A waveguide of width 3 with three bulges

x | 0 | 2 | 3 | 6 | 8 | 10 | 12 | 18 | 19 | 23
ceiling | 3 | 5 | 2 | 4 | 6 | 4 | 5 | 4 | 1 | 3
floor | 0 | 0 | 0 | 0 | 0 | 0 | 0 | 0 | 0 | 0

Two hard walls run straight between these heights, and level beyond them. Bound the eigenvalues λₙ of −∇² below the continuum.

Bounds are rounded outwards (lower ones down, upper ones up), and all levels with the potential V are rounded down. Gaps and percentages come from the printed numbers.

The continuum's edge is π²/9 = 1.096623. A cross-section of width w costs at least V = π²/w², so the lowest level of −f″ + Vf is a lower bound. Trial states f(x) times the local transverse ground state instead see W = V + (π²(a² + ab + b²)/3 + (a − b)²/4)/w², where a and b are the floor's and ceiling's slopes. So every level of −f″ + Wf is an upper bound (Born–Huang).

x | w | a, b | Ww²
0 to 2 | 3 to 5 | 0, 1 | 4π²/3 + 1/4 = 13.41
2 to 3 | 5 to 2 | 0, −3 | 4π² + 9/4 = 41.73
3 to 6 | 2 to 4 | 0, 2/3 | 31π²/27 + 1/9 = 11.44
6 to 8 | 4 to 6 | 0, 1 | 4π²/3 + 1/4 = 13.41
8 to 10 | 6 to 4 | 0, −1 | 4π²/3 + 1/4 = 13.41
10 to 12 | 4 to 5 | 0, 1/2 | 13π²/12 + 1/16 = 10.75
12 to 18 | 5 to 4 | 0, −1/6 | 109π²/108 + 1/144 = 9.968
18 to 19 | 4 to 1 | 0, −3 | 4π² + 9/4 = 41.73
19 to 23 | 1 to 3 | 0, 1/2 | 13π²/12 + 1/16 = 10.75

At the energy edge − κ², the solution that decays on the left starts with f′/f = κ. By Sturm, a level lies lower exactly if f has a node or ends with f′/f < −κ. In unit steps, integrate with each step's least V at κ = 0.82, and with its largest W at κ = 0.7. The integration carries unrounded values.

to x | w there | least V | f′/f | largest W | f′/f
1 | 4 | 0.617 | 0.565 | 1.490 | 0.899
2 | 5 | 0.395 | 0.341 | 0.838 | 0.607
3 | 2 | 0.395 | 0.231 | 10.432 | 3.127
4 | 8/3 | 1.388 | 0.825 | 2.861 | 1.555
5 | 10/3 | 0.888 | 0.715 | 1.609 | 1.062
6 | 4 | 0.617 | 0.536 | 1.030 | 0.742
7 | 5 | 0.395 | 0.328 | 0.838 | 0.566
8 | 6 | 0.274 | 0.127 | 0.536 | 0.313
9 | 5 | 0.274 | −0.028 | 0.536 | 0.183
10 | 4 | 0.395 | −0.059 | 0.838 | 0.340
11 | 9/2 | 0.487 | 0.003 | 0.672 | 0.303
12 | 5 | 0.395 | −0.027 | 0.531 | 0.172
13 | 29/6 | 0.395 | −0.058 | 0.427 | −0.016
14 | 14/3 | 0.422 | −0.063 | 0.458 | −0.176
15 | 9/2 | 0.453 | −0.037 | 0.492 | −0.361
16 | 13/3 | 0.487 | 0.026 | 0.531 | −0.698
17 | 25/6 | 0.526 | 0.121 | 0.574 | −2.482
18 | 4 | 0.568 | 0.232 | 0.623 | node
19 | 1 | 0.617 | 0.339 | 41.728 | –
20 | 3/2 | 4.386 | 1.939 | 10.755 | –
21 | 2 | 2.467 | 1.454 | 4.780 | –
22 | 5/2 | 1.579 | 1.113 | 2.689 | –
23 | 3 | 1.097 | 0.870 | 1.721 | –

The first ends above −0.82 with no node, so no level is below 0.4242. The second has a node, so λ₁ ≤ 0.6067. These and finer steps give these levels, where with V only the first is a bound:

step | levels with V | with W
1 | 0.4378, 0.5825, 0.7621, 0.8344, 1.0856 | 0.5940, 0.8159, 1.0602
1/4 | 0.4775, 0.6139, 0.8628, 0.9222 | 0.5595, 0.7336, 0.9846
1/32 | 0.4898, 0.6249, 0.8828, 0.9657 | 0.5497, 0.7143, 0.9675

Cutting off a lead 1.5 widths down with a Robin wall of coefficient κ leaves a tail that costs at least its threshold minus κ². So λₙ is at least the smaller of that and the cut region's n-th level, which finite elements bound by Lehmann–Goerisch. The same functions, with tails that decay at the rate κ, give upper bounds. Binding is the edge minus the upper bound.

n | κ | lower | upper | binding/edge | gap/binding
1 | 0.7565 | 0.524193 | 0.524195 | 52.2% | 0.00035%
2 | 0.6541 | 0.668597 | 0.668599 | 39.0% | 0.00047%
3 | 0.3977 | 0.938340 | 0.938344 | 14.4% | 0.0025%
4 | 0.0499 | 1.094081 | 1.094128 | 0.23% | 1.9%

Neumann cuts at x = 0 and 23 leave level 5 at or above 1.264, so exactly four levels lie below the edge. Of the binding energies of the first three, in steps of 1/32, V gives 106%, 110% and 135%, and W gives 96%, 89% and 82%.